# Squares that vanish on the high-spin state: the three half-filled orbitals of LiAs⁻ at 1.97 Å, taken as a quartet

LiAs⁻, with its nuclei 1.97 Å apart along z. We keep 3 electrons in 3 localized ROHF/def2-TZVP orbitals of the quartet, and freeze the other 34. Half filled in the mean field: 1 = px(As), 2 = py(As), 3 = sp(Li).

H = Σ h_pq E_pq + ½ Σ (pq|rs) (E_pq E_rs − δ_qr E_ps), where E_pq = a†_p↑ a_q↑ + a†_p↓ a_q↓. It is defined by these rounded integrals, in millihartree, with h_pq = h_qp and (pq|rs) = (qp|rs) = (rs|pq). Any others are zero.
h11 = −607, h22 = −607, h33 = −300
(11|11) = 362, (11|22) = 321, (11|33) = 149, (22|22) = 362, (22|33) = 149, (33|33) = 215
(12|12) = 20, (13|13) = 2, (23|23) = 2

Proved bounds are rounded outwards. Means, estimates and other approximate numbers below are rounded one at a time, so a list of them can miss its exact total in the last digit, and one that shows as zero may just be small.

The determinant |↑↑↑⟩, with every spin up, is the only one with its spin, so it is an exact eigenstate. Its energy is E₀ = −607 − 607 − 300 + 321 + 149 + 149 − 20 − 2 − 2 = −919. Is it the lowest state of 3 electrons, and by how much? The aim is to decide that by writing H − E₀ as a sum of squares |A|² = A†A with nothing left over.

Diagonalizing in floating point finds no lower state, so try to prove that there is none.

## Which squares can appear

The squares must add up to zero in this state, so each A must annihilate it. Write E12 for E_pq with p = 1 and q = 2, n1 = E11 and T12 = E12 + E21. The state has no singlet pair to remove and no room to add one, so P_pp = a_p↓ a_p↑ and P_pq = a_q↓ a_p↑ + a_p↓ a_q↑ annihilate it, and so do their adjoints. No electron can move either, so E_pq − δ_pq annihilates it too. Operators that remove a triplet pair don't, so the repulsion of triplet pairs has to be disposed of in some other way. Between the pairs pq and rs it is (pr|qs) − (ps|qr), with the lower triangle
12: 301
13: 0, 147
23: 0, 0, 147

## Cancelling the triplet repulsion

Each electron has two partners, so for any symmetric matrix λ we may subtract λ(1) + λ(2) from the repulsion of every pair if we add 2 λ to h. With three orbitals, λ has just as many elements as the triplet matrix, and cancels it exactly. The diagonal needs λ_pp + λ_qq = (pp|qq) − (pq|pq), and the rest λ_pq = (pq|rr) − (pr|rq), where r is the third orbital:
λ11 = 150.5, λ22 = 150.5, λ33 = −3.5

What remains is H − E₀ = Σ M_xy P_x†P_y + f. Between the pairs pq and rs, M is half of (pr|qs) + (ps|qr) for the shifted repulsion:
P11: 61
P22: 20, 61
P33: 2, 2, 222
P12: 0, 0, 0, 20
P13: 0, 0, 0, 0, 2
P23: 0, 0, 0, 0, 0, 2
The one-electron part f vanishes in the high-spin state. With its highest level taken as zero, it is
f = 1 − n3

## Paying for the one-electron part

Let N_s = Σ |P_pp|² + ½ Σ_{p<q} |P_pq|² count the singlet pairs. It equals (3.75 − S(S + 1))/2 for total spin S, and so does the same sum for the adjoints. Call the margin of a matrix the largest γ for which its quadratic form is still a sum of squares after subtracting γ N_s. It is the lowest eigenvalue between normalized pairs, which we round down and check exactly. M has the margin 4, but f favours pairing the electrons in its lowest eigenvectors, and has to be paid for first.

The squares of the adjoints supply one-electron terms. For different p, q and r,
P_pp P_pp† − P_pp† P_pp = 1 − n_p
P_pq P_pq† − P_pq† P_pq = 2 − n_p − n_q
P_pq P_pp† − P_pp† P_pq = −E_pq
P_rq P_rp† − P_rp† P_rq = −E_pq
So look for a symmetric Q with Σ Q_xy (P_y P_x† − P_x† P_y) = f, up to a multiple of the fixed number of electrons. Then what remains is Σ Q_xy P_y P_x† + Σ (M − Q)_xy P_x†P_y. The simplest solution pays for each level with its own P_pp, and for each hop with the P_pp of the lower of its two orbitals:
Q(P33, P33) = 1
Q has the margin 0 and M − Q has 4, so H − E₀ ≥ 4 N_s.

There are more unknowns than equations, so the other pairs can share the load. A numerical search for the largest total margin reaches about 4.0 (computed, not proved), and its rounded Q gains nothing over the simplest solution, so we keep the simplest one.

## Result

So it is proved that the multiplet with S = 3/2 is the only ground state of this Hamiltonian, as Hund's first rule would suggest, with the energy −919 exactly, and that every other spin lies above it by at least the amount in the table. Only these orbitals take part, and they were optimized for one spin, so this doesn't settle the molecule's own spin.
The last column comes from diagonalizing in floating point, and isn't part of the proof.

| S | N_s | lower bound on its energy minus E₀ | computed |
| --- | --- | --- | --- |
| 1/2 | 1.5 | 6 | 6.0 |

# The same method for the three half-filled orbitals of LiAs⁻ at 2.24 Å, taken as a quartet

LiAs⁻, with its nuclei 2.24 Å apart along z. We keep 3 electrons in 3 localized ROHF/def2-TZVP orbitals of the quartet, and freeze the other 34. Half filled in the mean field: 1 = px(As), 2 = py(As), 3 = sp(Li).

H = Σ h_pq E_pq + ½ Σ (pq|rs) (E_pq E_rs − δ_qr E_ps), where E_pq = a†_p↑ a_q↑ + a†_p↓ a_q↓. It is defined by these rounded integrals, in millihartree, with h_pq = h_qp and (pq|rs) = (qp|rs) = (rs|pq). Any others are zero.
h11 = −593, h22 = −593, h33 = −289
(11|11) = 363, (11|22) = 322, (11|33) = 141, (22|22) = 363, (22|33) = 141, (33|33) = 220
(12|12) = 20, (13|13) = 1, (23|23) = 1

The determinant |↑↑↑⟩, with every spin up, is the only one with its spin, so it is an exact eigenstate. Its energy is E₀ = −593 − 593 − 289 + 322 + 141 + 141 − 20 − 1 − 1 = −893. Is it the lowest state of 3 electrons, and by how much? The aim is to decide that by writing H − E₀ as a sum of squares |A|² = A†A with nothing left over.

Diagonalizing in floating point finds no lower state, so try to prove that there is none.

## Which squares can appear

The state has no singlet pair to remove and no room to add one, so P_pp = a_p↓ a_p↑ and P_pq = a_q↓ a_p↑ + a_p↓ a_q↑ annihilate it, and so do their adjoints. Operators that remove a triplet pair don't, so the repulsion of triplet pairs has to be disposed of in some other way. Between the pairs pq and rs it is (pr|qs) − (ps|qr), with the lower triangle
12: 302
13: 0, 140
23: 0, 0, 140

## Cancelling the triplet repulsion

Each electron has two partners, so for any symmetric matrix λ we may subtract λ(1) + λ(2) from the repulsion of every pair if we add 2 λ to h. The diagonal needs λ_pp + λ_qq = (pp|qq) − (pq|pq), and the rest λ_pq = (pq|rr) − (pr|rq), where r is the third orbital:
λ11 = 151, λ22 = 151, λ33 = −11

What remains is H − E₀ = Σ M_xy P_x†P_y + f. Between the pairs pq and rs, M is half of (pr|qs) + (ps|qr) for the shifted repulsion:
P11: 61
P22: 20, 61
P33: 1, 1, 242
P12: 0, 0, 0, 20
P13: 0, 0, 0, 0, 1
P23: 0, 0, 0, 0, 0, 1
The one-electron part f vanishes in the high-spin state. With its highest level taken as zero, it is
f = 20 − 20 n3

## Paying for the one-electron part

Let N_s = Σ |P_pp|² + ½ Σ_{p<q} |P_pq|² count the singlet pairs. It equals (3.75 − S(S + 1))/2 for total spin S, and so does the same sum for the adjoints. M has the margin 2, but f favours pairing the electrons in its lowest eigenvectors, and has to be paid for first.

The simplest solution pays for each level with its own P_pp, and for each hop with the P_pp of the lower of its two orbitals:
Q(P33, P33) = 20
Q has the margin 0 and M − Q has 2, so H − E₀ ≥ 2 N_s.

A numerical search for the largest total margin reaches about 2.0 (computed, not proved), and its rounded Q gains nothing over the simplest solution, so we keep the simplest one.

## Result

So it is proved that the multiplet with S = 3/2 is the only ground state of this Hamiltonian, as Hund's first rule would suggest, with the energy −893 exactly, and that every other spin lies above it by at least the amount in the table. Only these orbitals take part, and they were optimized for one spin, so this doesn't settle the molecule's own spin.
The last column comes from diagonalizing in floating point, and isn't part of the proof.

| S | N_s | lower bound on its energy minus E₀ | computed |
| --- | --- | --- | --- |
| 1/2 | 1.5 | 3 | 3.0 |

# The same method for the three half-filled orbitals of LiAs⁻ at 2.65 Å, taken as a quartet

LiAs⁻, with its nuclei 2.65 Å apart along z. We keep 3 electrons in 3 localized ROHF/def2-TZVP orbitals of the quartet, and freeze the other 34. Half filled in the mean field: 1 = px(As), 2 = py(As), 3 = sp(Li).

H = Σ h_pq E_pq + ½ Σ (pq|rs) (E_pq E_rs − δ_qr E_ps), where E_pq = a†_p↑ a_q↑ + a†_p↓ a_q↓. It is defined by these rounded integrals, in millihartree, with h_pq = h_qp and (pq|rs) = (qp|rs) = (rs|pq). Any others are zero.
h11 = −579, h22 = −579, h33 = −279
(11|11) = 366, (11|22) = 324, (11|33) = 131, (22|22) = 366, (22|33) = 131, (33|33) = 226
(12|12) = 21, (13|13) = 1, (23|23) = 1

The determinant |↑↑↑⟩, with every spin up, is the only one with its spin, so it is an exact eigenstate. Its energy is E₀ = −579 − 579 − 279 + 324 + 131 + 131 − 21 − 1 − 1 = −874. Is it the lowest state of 3 electrons, and by how much? The aim is to decide that by writing H − E₀ as a sum of squares |A|² = A†A with nothing left over.

Diagonalizing in floating point finds no lower state, so try to prove that there is none.

## Which squares can appear

The state has no singlet pair to remove and no room to add one, so P_pp = a_p↓ a_p↑ and P_pq = a_q↓ a_p↑ + a_p↓ a_q↑ annihilate it, and so do their adjoints. Operators that remove a triplet pair don't, so the repulsion of triplet pairs has to be disposed of in some other way. Between the pairs pq and rs it is (pr|qs) − (ps|qr), with the lower triangle
12: 303
13: 0, 130
23: 0, 0, 130

## Cancelling the triplet repulsion

Each electron has two partners, so for any symmetric matrix λ we may subtract λ(1) + λ(2) from the repulsion of every pair if we add 2 λ to h. The diagonal needs λ_pp + λ_qq = (pp|qq) − (pq|pq), and the rest λ_pq = (pq|rr) − (pr|rq), where r is the third orbital:
λ11 = 151.5, λ22 = 151.5, λ33 = −21.5

What remains is H − E₀ = Σ M_xy P_x†P_y + f. Between the pairs pq and rs, M is half of (pr|qs) + (ps|qr) for the shifted repulsion:
P11: 63
P22: 21, 63
P33: 1, 1, 269
P12: 0, 0, 0, 21
P13: 0, 0, 0, 0, 1
P23: 0, 0, 0, 0, 0, 1
The one-electron part f vanishes in the high-spin state. With its highest level taken as zero, it is
f = 46 − 46 n3

## Paying for the one-electron part

Let N_s = Σ |P_pp|² + ½ Σ_{p<q} |P_pq|² count the singlet pairs. It equals (3.75 − S(S + 1))/2 for total spin S, and so does the same sum for the adjoints. M has the margin 2, but f favours pairing the electrons in its lowest eigenvectors, and has to be paid for first.

The simplest solution pays for each level with its own P_pp, and for each hop with the P_pp of the lower of its two orbitals:
Q(P33, P33) = 46
Q has the margin 0 and M − Q has 2, so H − E₀ ≥ 2 N_s.

A numerical search for the largest total margin reaches about 2.0 (computed, not proved), and its rounded Q gains nothing over the simplest solution, so we keep the simplest one.

## Result

So it is proved that the multiplet with S = 3/2 is the only ground state of this Hamiltonian, as Hund's first rule would suggest, with the energy −874 exactly, and that every other spin lies above it by at least the amount in the table. Only these orbitals take part, and they were optimized for one spin, so this doesn't settle the molecule's own spin.
The last column comes from diagonalizing in floating point, and isn't part of the proof.

| S | N_s | lower bound on its energy minus E₀ | computed |
| --- | --- | --- | --- |
| 1/2 | 1.5 | 3 | 3.0 |

# The same method for the three half-filled orbitals of MnH⁻ at 1.90 Å, taken as a quartet

MnH⁻, with its nuclei 1.90 Å apart along z. We keep 3 electrons in 3 localized ROHF/def2-SVP orbitals of the quartet, and freeze the other 24. Half filled in the mean field: 1 = dyz(Mn), 2 = dxz(Mn), 3 = dx²−y²(Mn).

H = Σ h_pq E_pq + ½ Σ (pq|rs) (E_pq E_rs − δ_qr E_ps), where E_pq = a†_p↑ a_q↑ + a†_p↓ a_q↓. It is defined by these rounded integrals, in millihartree, with h_pq = h_qp and (pq|rs) = (qp|rs) = (rs|pq). Any others are zero.
h11 = −1942, h22 = −1942, h33 = −1867
(11|11) = 875, (11|22) = 807, (11|33) = 799, (22|22) = 875, (22|33) = 799, (33|33) = 858
(12|12) = 34, (13|13) = 34, (23|23) = 34

The determinant |↑↑↑⟩, with every spin up, is the only one with its spin, so it is an exact eigenstate. Its energy is E₀ = −1942 − 1942 − 1867 + 807 + 799 + 799 − 34 − 34 − 34 = −3448. Is it the lowest state of 3 electrons, and by how much? The aim is to decide that by writing H − E₀ as a sum of squares |A|² = A†A with nothing left over.

Diagonalizing in floating point finds no lower state, so try to prove that there is none.

## Which squares can appear

The state has no singlet pair to remove and no room to add one, so P_pp = a_p↓ a_p↑ and P_pq = a_q↓ a_p↑ + a_p↓ a_q↑ annihilate it, and so do their adjoints. Operators that remove a triplet pair don't, so the repulsion of triplet pairs has to be disposed of in some other way. Between the pairs pq and rs it is (pr|qs) − (ps|qr), with the lower triangle
12: 773
13: 0, 765
23: 0, 0, 765

## Cancelling the triplet repulsion

Each electron has two partners, so for any symmetric matrix λ we may subtract λ(1) + λ(2) from the repulsion of every pair if we add 2 λ to h. The diagonal needs λ_pp + λ_qq = (pp|qq) − (pq|pq), and the rest λ_pq = (pq|rr) − (pr|rq), where r is the third orbital:
λ11 = 386.5, λ22 = 386.5, λ33 = 378.5

What remains is H − E₀ = Σ M_xy P_x†P_y + f. Between the pairs pq and rs, M is half of (pr|qs) + (ps|qr) for the shifted repulsion:
P11: 102
P22: 34, 102
P33: 34, 34, 101
P12: 0, 0, 0, 34
P13: 0, 0, 0, 0, 34
P23: 0, 0, 0, 0, 0, 34
The one-electron part f vanishes in the high-spin state. With its highest level taken as zero, it is
f = 118 − 59 n1 − 59 n2

## Paying for the one-electron part

Let N_s = Σ |P_pp|² + ½ Σ_{p<q} |P_pq|² count the singlet pairs. It equals (3.75 − S(S + 1))/2 for total spin S, and so does the same sum for the adjoints. M has the margin 67.3, but f favours pairing the electrons in its lowest eigenvectors, and has to be paid for first.

The simplest solution pays for each level with its own P_pp, and for each hop with the P_pp of the lower of its two orbitals:
Q(P11, P11) = 59, Q(P22, P22) = 59
Q has the margin 0 and M − Q has 9, so H − E₀ ≥ 9 N_s.

A numerical search for the largest total margin reaches about 43.0 (computed, not proved), and its rounded Q is
Q(P11, P11) = 52, Q(P22, P22) = 52, Q(P33, P33) = 6, Q(P12, P12) = 13, Q(P11, P22) = 27, Q(P11, P33) = 14, Q(P22, P33) = 14
Q has the margin 0 and M − Q has 41.9, so H − E₀ ≥ 41.9 N_s.

## Result

So it is proved that the multiplet with S = 3/2 is the only ground state of this Hamiltonian, as Hund's first rule would suggest, with the energy −3448 exactly, and that every other spin lies above it by at least the amount in the table. Only these orbitals take part, and they were optimized for one spin, so this doesn't settle the molecule's own spin.
The last column comes from diagonalizing in floating point, and isn't part of the proof.

| S | N_s | lower bound on its energy minus E₀ | computed |
| --- | --- | --- | --- |
| 1/2 | 1.5 | 62.85 | 67.8 |

# The same method for the three half-filled orbitals of Cr(SH)₂⁺ with its Cr–S4 bond stretched to 4.30 Å, taken as a quartet

Cr(SH)₂⁺, bent to 120°, with its Cr–S4 bond stretched from 2.22 to 4.30 Å. We keep 3 electrons in 3 localized ROHF/def2-SVP orbitals of the quartet, and freeze the other 54. Half filled in the mean field: 1 = dxz(Cr), 2 = dxy(Cr), 3 = d(Cr).

H = Σ h_pq E_pq + ½ Σ (pq|rs) (E_pq E_rs − δ_qr E_ps), where E_pq = a†_p↑ a_q↑ + a†_p↓ a_q↓. It is defined by these rounded integrals, in millihartree, with h_pq = h_qp and (pq|rs) = (qp|rs) = (rs|pq). Any others are zero.
h11 = −2203, h22 = −2208, h33 = −2210, h12 = −15, h13 = 3, h23 = 1
(11|11) = 802, (11|22) = 738, (11|33) = 741, (22|22) = 800, (22|33) = 758, (33|33) = 793
(12|12) = 31, (13|13) = 29, (23|23) = 19
(11|12) = 1, (11|13) = −1, (22|12) = 1, (22|13) = −2, (22|23) = −1, (33|12) = 11, (33|13) = −1, (33|23) = −1
(13|23) = −5

The determinant |↑↑↑⟩, with every spin up, is the only one with its spin, so it is an exact eigenstate. Its energy is E₀ = −2203 − 2208 − 2210 + 738 + 741 + 758 − 31 − 29 − 19 = −4463. Is it the lowest state of 3 electrons, and by how much? The aim is to decide that by writing H − E₀ as a sum of squares |A|² = A†A with nothing left over.

Diagonalizing in floating point finds no lower state, so try to prove that there is none.

## Which squares can appear

The state has no singlet pair to remove and no room to add one, so P_pp = a_p↓ a_p↑ and P_pq = a_q↓ a_p↑ + a_p↓ a_q↑ annihilate it, and so do their adjoints. Operators that remove a triplet pair don't, so the repulsion of triplet pairs has to be disposed of in some other way. Between the pairs pq and rs it is (pr|qs) − (ps|qr), with the lower triangle
12: 707
13: 0, 712
23: 2, 16, 739

## Cancelling the triplet repulsion

Each electron has two partners, so for any symmetric matrix λ we may subtract λ(1) + λ(2) from the repulsion of every pair if we add 2 λ to h. The diagonal needs λ_pp + λ_qq = (pp|qq) − (pq|pq), and the rest λ_pq = (pq|rr) − (pr|rq), where r is the third orbital:
λ11 = 340, λ22 = 367, λ33 = 372, λ12 = 16, λ13 = −2

What remains is H − E₀ = Σ M_xy P_x†P_y + f. Between the pairs pq and rs, M is half of (pr|qs) + (ps|qr) for the shifted repulsion:
P11: 122
P22: 31, 66
P33: 29, 19, 49
P12: −15, −15, −5, 31
P13: 1, 0, 1, 0, 29
P23: 0, −1, −1, 0, −5, 19
The one-electron part f vanishes in the high-spin state. With its highest level taken as zero, it is
f = 65 − 57 n1 − 8 n2 + 17 T12 − T13 + T23

## Paying for the one-electron part

Let N_s = Σ |P_pp|² + ½ Σ_{p<q} |P_pq|² count the singlet pairs. It equals (3.75 − S(S + 1))/2 for total spin S, and so does the same sum for the adjoints. M has the margin 33.6, but f favours pairing the electrons in its lowest eigenvectors, and has to be paid for first.

The simplest solution pays for each level with its own P_pp, and for each hop with the P_pp of the lower of its two orbitals:
Q(P11, P11) = 57, Q(P22, P22) = 8, Q(P11, P12) = −17, Q(P11, P13) = 1, Q(P22, P23) = −1
Q has the margin −8.9 and M − Q has 19.8, so H − E₀ ≥ 10.9 N_s.

A numerical search for the largest total margin reaches about 33.7 (computed, not proved), and its rounded Q is
Q(P11, P11) = 49, Q(P22, P22) = 4, Q(P33, P33) = 1, Q(P12, P12) = 9, Q(P13, P13) = 4, Q(P11, P22) = 3, Q(P11, P33) = 6, Q(P11, P12) = −11, Q(P11, P13) = 1, Q(P11, P23) = 1, Q(P22, P12) = −5, Q(P33, P12) = −1, Q(P12, P13) = −1, Q(P13, P23) = −1
Q has the margin −0.6 and M − Q has 32.4, so H − E₀ ≥ 31.8 N_s.

## Result

So it is proved that the multiplet with S = 3/2 is the only ground state of this Hamiltonian, as Hund's first rule would suggest, with the energy −4463 exactly, and that every other spin lies above it by at least the amount in the table. Only these orbitals take part, and they were optimized for one spin, so this doesn't settle the molecule's own spin.
The last column comes from diagonalizing in floating point, and isn't part of the proof.

| S | N_s | lower bound on its energy minus E₀ | computed |
| --- | --- | --- | --- |
| 1/2 | 1.5 | 47.7 | 64.3 |